Diffusion coefficient of a two-lane exclusion process

Each site of an infinite chain is a rung, with no particle (0), one in the upper (U) or lower (L) lane, or both (2). Strings of adjacent sites change at these rates:
U0 ⇌ 0U: 1 both ways
UL ⇌ 02: 1/2 both ways
20 ⇌ LU: 1/2 both ways
2L ⇌ L2: 1/4 both ways
U ⇌ L: 2 both ways
In equilibrium the sites are independent, and 0, U, L, 2 have probabilities 1/4, 1/4, 1/4, 1/4. Particles are conserved, so there is no gap: if nothing else is conserved, hydrodynamics predicts that a wave of small wave number k relaxes at the rate Dk². Bound the Green–Kubo coefficient D.

Bounds are rounded outwards (lower ones down, upper ones up). Percentages come from the printed bounds, and the one after “at least” is rounded down.

The density is 1, and the particle number's variance per site is χ = 1/2. By the Varadhan–Spohn formula, Dχ is the infimum of ΣPc(d + δG)². The sum is over the forward moves, of probability P, rate c and particle displacement d, and δG is the change in any weighted count G of local patterns. G = 0 gives Dχ ≤ (1/16) + (1/16)(1/2) + (1/16)(1/2) + (1/16)(1/4) = 9/64, so D ≤ 9/32.

Upper bounds. Let N count a pattern, with * for any site. Scaling one count optimally removes b²/A, where b = ΣPc·d·δG and A = ΣPc·δG². For G = N(2U) − N(U2), the flux Pc splits by (d, δG), apart from (0, 0), as (0, −1): 3/32, (0, 1): 3/32, (1, −2): 1/256, (1, −1): 9/256, (1, 0): 85/1024, (1, 1): 9/512, (1, 2): 1/1024. The distinct gains from a pattern of up to 2 sites that contains no 0, alone or less its mirror image:
G | b | A | D ≤
N(UL) | 1/256 | 33/128 | 0.2812
N(U2) | 3/256 | 5/32 | 0.2795
N(L2) | −1/128 | 77/512 | 0.2805
N(LU) − N(UL) | −1/128 | 173/512 | 0.2809
N(2U) − N(U2) | −3/128 | 133/512 | 0.2771
N(2L) − N(L2) | 1/64 | 31/128 | 0.2793
Together, N(2U) − N(U2) and N(LU) − N(UL) have A = [[133,−73], [−73,173]]/512 and b = (−3/128, −1/128). The weights −A⁻¹b = (0.134, 88/1105) remove b·A⁻¹b, and give D ≤ 0.2738.

Lower bounds. Take other reversible rates a, of either sign, on the same moves, such that forward minus backward rates in a window equal h(window less its last site) − h(window less its first). Then ΣPa·δG = 0 for every G, and Cauchy–Schwarz gives Dχ ≥ (ΣPad)²/Σ(Pa²/c).
With each rule padded to 2 sites (an odd extra site goes on the right), take a = 1 for U0→0U, 1 for UL→02, 1 for 20→LU, 1 for 2L→L2, and otherwise 0. Then h = [U] + [2], where brackets test a pattern. So Dχ ≥ (1/4)²/(9/16), and D ≥ 2/9.
With each rule padded to 3 sites (an odd extra site goes on the right), take a = 6 for U00→0U0, 6 for U0U→0UU, 6 for U0L→0UL, 6 for U02→0U2, 4 for UL0→020, 4 for ULU→02U, 4 for ULL→02L, 4 for UL2→022, 4 for 200→LU0, 4 for 20U→LUU, 4 for 20L→LUL, 4 for 202→LU2, 2 for 2L0→L20, 2 for 2LU→L2U, 2 for 2LL→L2L, 2 for 2L2→L22, 1 for 0UU→0LU, 1 for 0UL→0LL, 2 for 0U2→0L2, −1 for UU0→UL0, 1 for UU2→UL2, −1 for LU0→LL0, 1 for LU2→LL2, −2 for 2U0→2L0, −1 for 2UU→2LU, −1 for 2UL→2LL, and otherwise 0. Then h = 6[U*] − [UU] − [UL] − 2[U2] + [LU] + [LL] + 2[L2] + 4[2*]. So Dχ ≥ (1)²/(59/8), and D ≥ 16/59.

Optimizing over all patterns, or all such rates, within a window:
sites | independent choices of a | D ≥ | D ≤ | seconds
2 | 1 | 0.2222 | 0.27372 | <0.01
3 | 3 | 0.2716 | 0.273510 | 0.05
4 | 15 | 0.27280 | 0.273500 | 0.9
5 | 59 | 0.273425 | – | 1

So 0.273425 ≤ D ≤ 0.273500, a width of 0.027% of the upper bound. The uncorrelated estimate G = 0 is too high by at least 2.8%. With the same rates at other densities (a on 4 sites, G on 3):
density | bound from G = 0 | D ≥ | D ≤
1/5 | 0.4513 | 0.4467 | 0.4473
1/2 | 0.3829 | 0.3745 | 0.3755
3/2 | 0.1954 | 0.1908 | 0.1912
9/5 | 0.1513 | 0.1496 | 0.1498